Frustrating spins 1/2 on a supertetrahedron

All 10 sites have spin s = 1/2. H = Σ J Sᵢ·Sⱼ over 24 bonds:
J = 2 on 1–6, 2–8, 4–10
J = 1 on 3–6, 3–8, 3–10, 5–6, 5–8, 6–7, 7–10, 8–9, 9–10
J = x on 1–5, 1–7, 2–5, 2–9, 4–7, 4–9, 5–7, 5–9, 6–8, 6–10, 7–9, 8–10
As x rises from 0, bound the first point x* at which the ground state's total spin changes.

Bounds are rounded outwards (lower ones down, upper ones up), and the intercepts and slopes of the states' lines are rounded up. Percentages come from the printed bounds.

Write H = A + xB. For x ≤ 0, Lieb–Mattis applies to the sublattices {1…5,7,9} and {6,8,10}, of spins 7×1/2 = 7/2 and 3×1/2 = 3/2, so S = 2. Let E be the lowest energy with S = 2, and F that of the other 5 sectors. Certified diagonalization (<0.1 s) gives, at x = 0:
S | multiplets | energy ≥ | slope ⟨B⟩ ≤
0 | 42 | −4.894 | −0.146
1 | 90 | −5.323 | 0.343
2 | 75 | −5.867 | 2.329
3 | 35 | −3.047 | 2.796
4 | 9 | 0.131 | 3.001
5 | 1 | 3.749 | 3.001

Split B into solvable pieces, with S(…) summing spins:
  0.5 S(1,5,7)² ≥ 0.5×(1/2)×(3/2) = 0.375; likewise S(2,5,9)² and S(4,7,9)²
  0.5 S(6,8,10)² ≥ 0.5×(1/2)×(3/2) = 0.375
Subtract the squares' s(s+1) terms, 6×0.75 = 4.5. So B ≥ 3×0.375 + 0.375 − 4.5 = −3. By Weyl, F ≥ −5.323 − 3x while E's state at x = 0 gives E ≤ −5.866 + 2.329x, so x* ≥ 0.543/5.329 ≥ 0.101.

E and F are concave, so they lie above their chords and below their states' lines ⟨A⟩ + x⟨B⟩. The spin holds while one of E's lines is under F's chords, and has changed once one of F's lines is under E's chords. A coarse scan first finds the spin changed at x = 0.5, so start there.
x = 0.5: E ≥ −4.814 with line −5.735 + 1.846x, and F ≥ −5.333 (S = 1) with line −5.189 − 0.285x.
  −5.866 + 2.329x minus F's chord is −0.543 at 0 and 0.6315 at 0.5, so x* ≥ 0.5×0.543/1.1745 ≥ 0.231.
  −5.189 − 0.285x minus E's chord is 0.678 at 0 and −0.5175 at 0.5, so x* ≤ 0.5×0.678/1.1955 ≤ 0.284.
x = 0.25: E ≥ −5.31 with line −5.839 + 2.117x, and F ≥ −5.291 (S = 1) with line −5.279 − 0.042x.
  [0, 0.25] is safe: at worst, at 0.25, −5.309 < −5.291.
  −5.839 + 2.117x minus F's chord is −0.01875 at 0.25 and 0.5525 at 0.5, so x* ≥ 0.25 + 0.25×0.01875/0.57125 ≥ 0.2582.
  −5.279 − 0.042x minus E's chord is 0.0205 at 0.25 and −0.486 at 0.5, so x* ≤ 0.25 + 0.25×0.0205/0.5065 ≤ 0.2602.
x = 0.261: E ≥ −5.2866 with line −5.8363 + 2.1063x, and F ≥ −5.2907 (S = 1) with line −5.2761 − 0.0554x.
  −5.8363 + 2.1063x minus F's chord is −0.018725 at 0.25 and 0.0041443 at 0.261, so x* ≥ 0.25 + 0.011×0.018725/0.0228693 ≥ 0.2590.
  −5.2761 − 0.0554x minus E's chord is 0.02005 at 0.25 and −0.0039594 at 0.261, so x* ≤ 0.25 + 0.011×0.02005/0.0240094 ≤ 0.2592.

So 0.2590 ≤ x* ≤ 0.2592. The width is 0.077% of the lower end, and Weyl's bound reached 39% of that end. To first order in x, S = 1 would cross at (−5.323 + 5.867)/(2.329 − 0.343) ≈ 0.274. Classical spins start to cant near 0.333. Further diagonalization finds a ground state with S = 1 at x = 0.26 and 0.5; S = 0 at x = 1, 1.5, 2, 3, 5 and 10.